Moment hierarchy for the spin-1/2 XYZ model in a field on a modulated square lattice, J = (0.2, 1), η = 0.5, Δ = 0.4, h = 0.6

Spins 1/2 with Pauli matrices X, Y, Z sit on an infinite square lattice with a periodic pattern of couplings. Its 2D cell has four sites (A, B1, B2, C), and B1(0,−1) is B1 shifted by (0,−1) cells. Each cell's eight bonds form two symmetry classes:
class 1, J₁ = 0.2: A–B1, A–B1(0,−1), A–B2, A–B2(1,0) (making a connected net)
class 2, J₂ = 1: B1–C, B1–C(1,0), B2–C, B2–C(0,−1) (making a connected net)
H = Σ J (XᵢXⱼ + η YᵢYⱼ + Δ ZᵢZⱼ) − h Σ Zᵢ counts each bond once, with η = 0.5, Δ = 0.4 and h = 0.6. Bound the ground-state energy per site, e.

Bounds and proved ranges are rounded outwards (lower ends down, upper ends up). Gaps and percentages come from the printed numbers.

Let x₁, x₂ be the means of ⟨XX⟩ over each class, y₁, y₂ those of ⟨YY⟩ over each class, z₁, z₂ those of ⟨ZZ⟩ over each class and m(A), m(B), m(C) those of ⟨Z⟩ over each letter's sites. Then e = 0.2 x₁ + x₂ + 0.1 y₁ + 0.5 y₂ + 0.08 z₁ + 0.4 z₂ − 0.15 m(A) − 0.3 m(B) − 0.15 m(C). Squares give a first bound. Products are symmetrized, so that anticommuting strings cancel, and a string outside H is bounded by ±1.
Call A site 0 and B1, B2, B1(0,−1), B2(1,0) sites 1 to 4, with T₁ = X₀X₁+X₀X₂+X₀X₃+X₀X₄, T₂ = Y₀Y₁+Y₀Y₂+Y₀Y₃+Y₀Y₄, T₃ = Z₀Z₁+Z₀Z₂+Z₀Z₃+Z₀Z₄ and T₄ = Z₀. For V = −1.5 − 0.3 T₁ − 0.1 T₂ + T₄,
  0 ≤ V² = 2.25 + 0.9 T₁ + 0.3 T₂ − 3T₄ + 0.09 T₁² + 0.06 T₁T₂ − 0.6 T₁T₄ + 0.01 T₂² − 0.2 T₂T₄ + T₄².
On average T₁ = 4x₁, T₂ = 4y₁, T₄ = m(A), T₁² ≤ 16, T₁T₂ = −4z₁, T₁T₄ = 0, T₂² ≤ 16, T₂T₄ = 0 and T₄² = 1, so 3.6 x₁ + 1.2 y₁ − 0.24 z₁ − 3m(A) ≥ −4.85.
Call B1 site 0 and A, A(0,1), C, C(1,0) sites 1 to 4, with T₁ = X₀X₁+X₀X₂, T₂ = X₀X₃+X₀X₄, T₃ = Y₀Y₁+Y₀Y₂, T₄ = Y₀Y₃+Y₀Y₄, T₅ = Z₀Z₁+Z₀Z₂, T₆ = Z₀Z₃+Z₀Z₄ and T₇ = Z₀. For V = −2.2 − 0.2 T₁ − 0.6 T₂ − 0.1 T₃ − 0.3 T₄ − 0.2 T₅ − 0.2 T₆ + T₇,
  0 ≤ V² = 4.84 + 0.88 T₁ + 2.64 T₂ + 0.44 T₃ + 1.32 T₄ + 0.88 T₅ + 0.88 T₆ − 4.4 T₇ + 0.04 T₁² + 0.24 T₁T₂ + 0.04 T₁T₃ + 0.12 T₁T₄ + 0.08 T₁T₅ + 0.08 T₁T₆ − 0.4 T₁T₇ + 0.36 T₂² + 0.12 T₂T₃ + 0.36 T₂T₄ + 0.24 T₂T₅ + 0.24 T₂T₆ − 1.2 T₂T₇ + 0.01 T₃² + 0.06 T₃T₄ + 0.04 T₃T₅ + 0.04 T₃T₆ − 0.2 T₃T₇ + 0.09 T₄² + 0.12 T₄T₅ + 0.12 T₄T₆ − 0.6 T₄T₇ + 0.04 T₅² + 0.08 T₅T₆ − 0.4 T₅T₇ + 0.04 T₆² − 0.4 T₆T₇ + T₇².
On average T₁ = 2x₁, T₂ = 2x₂, T₃ = 2y₁, T₄ = 2y₂, T₅ = 2z₁, T₆ = 2z₂, T₇ = m(B), T₁² ≤ 4, T₁T₂ ≤ 4, T₁T₃ = −2z₁, T₁T₄ = 0, T₁T₅ = −2y₁, T₁T₆ = 0, T₁T₇ = 0, T₂² ≤ 4, T₂T₃ = 0, T₂T₄ = −2z₂, T₂T₅ = 0, T₂T₆ = −2y₂, T₂T₇ = 0, T₃² ≤ 4, T₃T₄ ≤ 4, T₃T₅ = −2x₁, T₃T₆ = 0, T₃T₇ = 0, T₄² ≤ 4, T₄T₅ = 0, T₄T₆ = −2x₂, T₄T₇ = 0, T₅² ≤ 4, T₅T₆ ≤ 4, T₅T₇ = 2m(A), T₆² ≤ 4, T₆T₇ = 2m(C) and T₇² = 1, so 1.68 x₁ + 5.04 x₂ + 0.72 y₁ + 2.16 y₂ + 1.68 z₁ + 1.04 z₂ − 0.8 m(A) − 4.4 m(B) − 0.8 m(C) ≥ −9.68.
Call C site 0 and B1, B2, B1(−1,0), B2(0,1) sites 1 to 4, with T₁ = X₀X₁+X₀X₂+X₀X₃+X₀X₄, T₂ = Y₀Y₁+Y₀Y₂+Y₀Y₃+Y₀Y₄, T₃ = Z₀Z₁+Z₀Z₂+Z₀Z₃+Z₀Z₄ and T₄ = Z₀. For V = 5.6 + T₁ + 0.6 T₂ + 0.5 T₃ − 0.6 T₄,
  0 ≤ V² = 31.36 + 11.2 T₁ + 6.72 T₂ + 5.6 T₃ − 6.72 T₄ + T₁² + 1.2 T₁T₂ + T₁T₃ − 1.2 T₁T₄ + 0.36 T₂² + 0.6 T₂T₃ − 0.72 T₂T₄ + 0.25 T₃² − 0.6 T₃T₄ + 0.36 T₄².
On average T₁ = 4x₂, T₂ = 4y₂, T₃ = 4z₂, T₄ = m(C), T₁² ≤ 16, T₁T₂ = −4z₂, T₁T₃ = −4y₂, T₁T₄ = 0, T₂² ≤ 16, T₂T₃ = −4x₂, T₂T₄ = 0, T₃² ≤ 16, T₃T₄ = 4m(B) and T₄² = 1, so 42.4 x₂ + 22.88 y₂ + 17.6 z₂ − 2.4 m(B) − 6.72 m(C) ≥ −57.48.
Multiplying by 0.02787, 0.05932 and 0.01625 and adding gives e ≥ −1.64344 + R, with the remainder R = 0.00002 x₁ + 0.01203 x₂ + 0.02385 y₁ + 0.00007 y₂ − 0.01297 z₁ + 0.05231 z₂ − 0.01894 m(A) + 0.000008 m(B) + 0.00666 m(C) (rounded away from zero). Since x₁ ≥ −1, x₂ ≥ −1, y₁ ≥ −1, y₂ ≥ −1, z₁ ≤ 1, z₂ ≥ −1, m(A) ≤ 1, m(B) ≥ −1 and m(C) ≥ −1, R ≥ −0.12686. So e ≥ −1.7703.

Any state bounds e from above. These repeat a unit along the given cell vectors, perhaps with commuting or disjoint gates on top, so that interval arithmetic can evaluate them on the infinite lattice.
optimized unit | repeated by | e ≤
four unentangled spins | (1,0) (0,1) | −1.2797
four spins with 8 commuting gates exp(−iθSᶻSᶻ), one a bond, in local axes | (1,0) (0,1) | −1.3674
one 16-site cluster | (2,0) (0,2) | −1.3483
one 16-site cluster joined by three 4-site gates | (2,0) (0,2) | −1.3709

The matrix ⟨P†Q⟩ over any list of operators is positive semidefinite in every state. A ground state averaged over symmetries keeps its energy, so entries can be equated under translations and 8 point operations, and many vanish or coincide by spin symmetries and time reversal. Optimizing over the remaining entries, or moments, is a semidefinite program, whose dual certificate is verified in interval arithmetic. Lists are centred on A, B1 and C, with 1 included, and reach is the sum of an operator's sites' distances from the centre, in bonds. For example, with A, B1, B2, B1(0,−1) as sites 0 to 3, the matrix's real part includes
P \ Q | X₀ | X₁ | X₂ | iZ₀Y₂ | iZ₀Y₃
X₀ | 1 | x₁ | x₁ | y₁ | y₁
X₁ | x₁ | 1 | ⟨X₁X₂⟩ | 0 | 0
X₂ | x₁ | ⟨X₁X₂⟩ | 1 | −z₁ | 0
iZ₀Y₂ | y₁ | 0 | −z₁ | 1 | ⟨Y₂Y₃⟩
iZ₀Y₃ | y₁ | 0 | 0 | ⟨Y₂Y₃⟩ | 1

rung | operators added (how many at each centre) | moments | e ≥ | relative gap to −1.3709 | seconds
1 | X, Y, Z to reach 1 (15+15+15); H's own bond strings to reach 1 (12+12+12) | 50 | −1.4566 | 6.3% | <0.1
2 | X, Y, Z to reach 2 (39+39+39) | 125 | −1.4555 | 6.2% | <0.1
3 | other Pauli strings on bonds to reach 1 (24+24+24) | 187 | −1.4012 | 2.2% | 0.1
4 | products of spins two steps apart to reach 2 (126+126+126) | 820 | −1.3856 | 1.1% | 0.7
5 | three-spin products to reach 2 (162+162+162) | 882 | −1.3806 | 0.71% | 1
6 | X, Y, Z to reach 3 (75+75+75); H's own bond strings to reach 3 (48+48+48); other Pauli strings on bonds to reach 3 (96+96+96) | 3699 | −1.3761 | 0.38% | 22
Three-spin products live on connected triples.

Starting from rung 5's −1.3806, each group of operators is either dropped or extended by one shell, and the extensions' gains were used to choose rung 6:
operators | e ≥ if dropped | next reach (how many) | moments | e ≥ if extended
X, Y, Z | −1.3809 | 3 (75+75+75) | 2108 | −1.3792
H's own bond strings | −1.3806 | 3 (48+48+48) | 1817 | −1.3789
other Pauli strings on bonds | −1.3808 | 3 (96+96+96) | 2258 | −1.3774
products of spins two steps apart | −1.3863 | not run | – | –
three-spin products | −1.3856 | not run | – | –
Dropping products of spins two steps apart costs most, 0.0057 or 59% of that rung's gap. Of the extensions that were run, that of other Pauli strings on bonds gains most, 0.0032 or 33% of that rung's gap. Adding other Pauli strings on bonds gained 0.0543 at first, but only 0.0002 of that is lost by dropping them now.

Rung 6 raises the −1.7703 worked out above to −1.3761, with a separate certificate that isn't printed. So −1.3761 ≤ e ≤ −1.3709, which is 0.0912 to 0.0964 below the unentangled state's −1.2797. Diagonalizing 16 sites with periods (2,0) (0,2) gives an uncertified −1.3731. Minimizing and maximizing a mean under rung 5 and e ≤ −1.3709 bounds it too.
symmetry-averaged mean | rung 6, uncertified | best trial state | proved range
x₁ | −0.752 | −0.765 | −0.877 to −0.553
x₂ | −0.894 | −0.902 | −0.940 to −0.817
y₁ | −0.067 | −0.052 | not run
y₂ | −0.210 | −0.194 | not run
z₁ | 0.057 | 0.065 | not run
z₂ | −0.193 | −0.182 | not run
m(A) | 0.576 | 0.568 | not run
m(B) | 0.188 | 0.185 | not run
m(C) | 0.032 | 0.034 | −0.126 to 0.176
XX on A–C (2 steps) | 0.736 | not run | 0.539 to 0.864
XX on A–A(1,0) (2 steps) | 0.654 | not run | 0.333 to 0.881
XX on A–B1(1,0) (3 steps) | −0.754 | not run | −0.887 to −0.554
XX on A–B1(0,1) (3 steps) | −0.752 | not run | not run
XX on A–A(1,1) (4 steps) | 0.654 | not run | not run

At other values of h, rung 5 and a state with commuting gates, its repeating unit and angles chosen afresh for each row, give these bounds, beside some of the rung's uncertified means:
h | e ≥ | e ≤ | relative gap | m(A) | m(B) | m(C) | XX on A–C
0 | −1.3032 | −1.2925 | 0.83% | 0.00 | 0.00 | 0.00 | 0.89
0.2 | −1.3120 | −1.3012 | 0.83% | 0.23 | 0.05 | 0.01 | 0.87
0.4 | −1.3382 | −1.3266 | 0.87% | 0.42 | 0.12 | 0.02 | 0.81
0.8 | −1.4383 | −1.4220 | 1.1% | 0.71 | 0.28 | 0.03 | 0.63
1 | −1.5101 | −1.4889 | 1.4% | 0.80 | 0.36 | 0.02 | 0.54
1.4 | −1.6836 | −1.6542 | 1.8% | 0.90 | 0.48 | 0.04 | 0.40